Certified bond orders and spin correlations of a ring of 8 sites in the attractive Hubbard model

The eight sites have one orbital each, and the eight bonds are 1–2–…–8 and 1–8. The Hamiltonian is H = −t Σ hᵢⱼ + U Σ nᵢ↑nᵢ↓, where hᵢⱼ = Σσ (c†ᵢσ cⱼσ + h.c.) hops along a bond. Here t = 1 and U = −2, so energies are in units of t.

Consider the lowest state of this finite lattice model with eight electrons and total spin S = Sᶻ = 0, or the equal mixture if there are several. We bound its expectation values of four local operators X, such as h₁₂, n₁↑n₁↓ and S₁·S₂. A bond's order is ⟨hᵢⱼ⟩/2.

Bounds are rounded outwards (lower ones down, upper ones up). Ratios and percentages come from the printed numbers.

The one-electron levels are ±2, ±1.414 (twice) and 0 (twice), so eight free electrons leave an open shell, with two in the two orbitals at 0. A Lanczos vector of spin 0 over 4900 determinants shows that the lowest singlet has ⟨H⟩ ≤ −14.5680, against −14.1266 for the best determinant found, a correlation energy of 0.4414. So that singlet's ⟨X⟩ lies between the least and greatest values over all moments that obey its ceiling on ⟨H⟩, make ⟨A†B⟩ a positive semidefinite matrix, and have ⟨A†Z⟩ = 0 for Z = Σnᵢ − 8 and the total Sᶻ and S⁺. They are also invariant under spin rotations, particle–hole conjugation and the 16 permutations of the sites that preserve H. A and B run over 1, cᵢσ, nᵢ, nᵢ↑nᵢ↓, cᵢ↑cᵢ↓ and the spins Sᵢ and the families below, together with adjoints, spin-rotated images and i ↔ j.

level | added | moments | ⟨H⟩ ≥ | room under the ceiling | room/correlation energy | seconds for all X
1 | nᵢ↓cᵢ↑ on the 8 sites | 23 | −15.1232 | 0.5552 | 126% | 0.3
2 | c†ⱼ↓cᵢ↑cᵢ↓ on the 8 bonds; nᵢcⱼ↑ on the 8 bonds; c†c and cc on all 28 pairs (the D, Q and G conditions) | 98 | −14.6644 | 0.0964 | 22% | 1.2
3 | c†ₖ↓cᵢ↑cᵢ↓ on the 8 pairs i, k two bonds apart; nᵢcₖ↑ on the 8 pairs i, k two bonds apart; Sᶻᵢcⱼ↑ + S⁻ᵢcⱼ↓ on the 8 bonds; the spin-½ parts of c†cc, one factor per site, on the 8 connected triples | 260 | −14.6003 | 0.0323 | 7.3% | 3.4
4 | stationarity conditions, ⟨[H, A†B]⟩ = 0, true of any eigenstate, for A and B of the form cᵢ↑ or nᵢ↓cᵢ↑ | 260 | −14.5995 | 0.0315 | 7.1% | 3.2

Each end of each interval on ⟨X⟩ has its own verified certificate.

X | level 1 | level 2 | level 3 | level 4 | symmetry-averaged trial state
h₁₂ | [0.97, 1.21] | [1.058, 1.175] | [1.088, 1.158] | [1.113, 1.145] | 1.130
n₁↑n₁↓ | [0.306, 0.425] | [0.323, 0.382] | [0.3318, 0.3662] | [0.3384, 0.3537] | 0.3455
S₁·S₂ | [−0.29, 0.21] | [−0.115, −0.075] | [−0.1078, −0.0836] | [−0.1018, −0.0928] | −0.0976
S₁·S₃ | [−0.29, 0.29] | [−0.035, 0.014] | [−0.0255, −0.0019] | [−0.0244, −0.0020] | −0.0123

Stationarity narrows the intervals by 5% for S₁·S₃ up to 63% for S₁·S₂.

A worse trial state raises the ceiling. At level 3 the interval for h₁₂ then grows like this:

ceiling raised by | room | interval | width/√room
0 | 0.0323 | [1.088, 1.158] | 0.39
0.03 | 0.0623 | [1.072, 1.168] | 0.38
0.1 | 0.1323 | [1.043, 1.182] | 0.38
0.5 | 0.5323 | [0.932, 1.206] | 0.38

From the first row to the third, the width goes as the room to the power 0.49, near the ½ expected if the least energy at fixed ⟨X⟩ is quadratic in ⟨X⟩.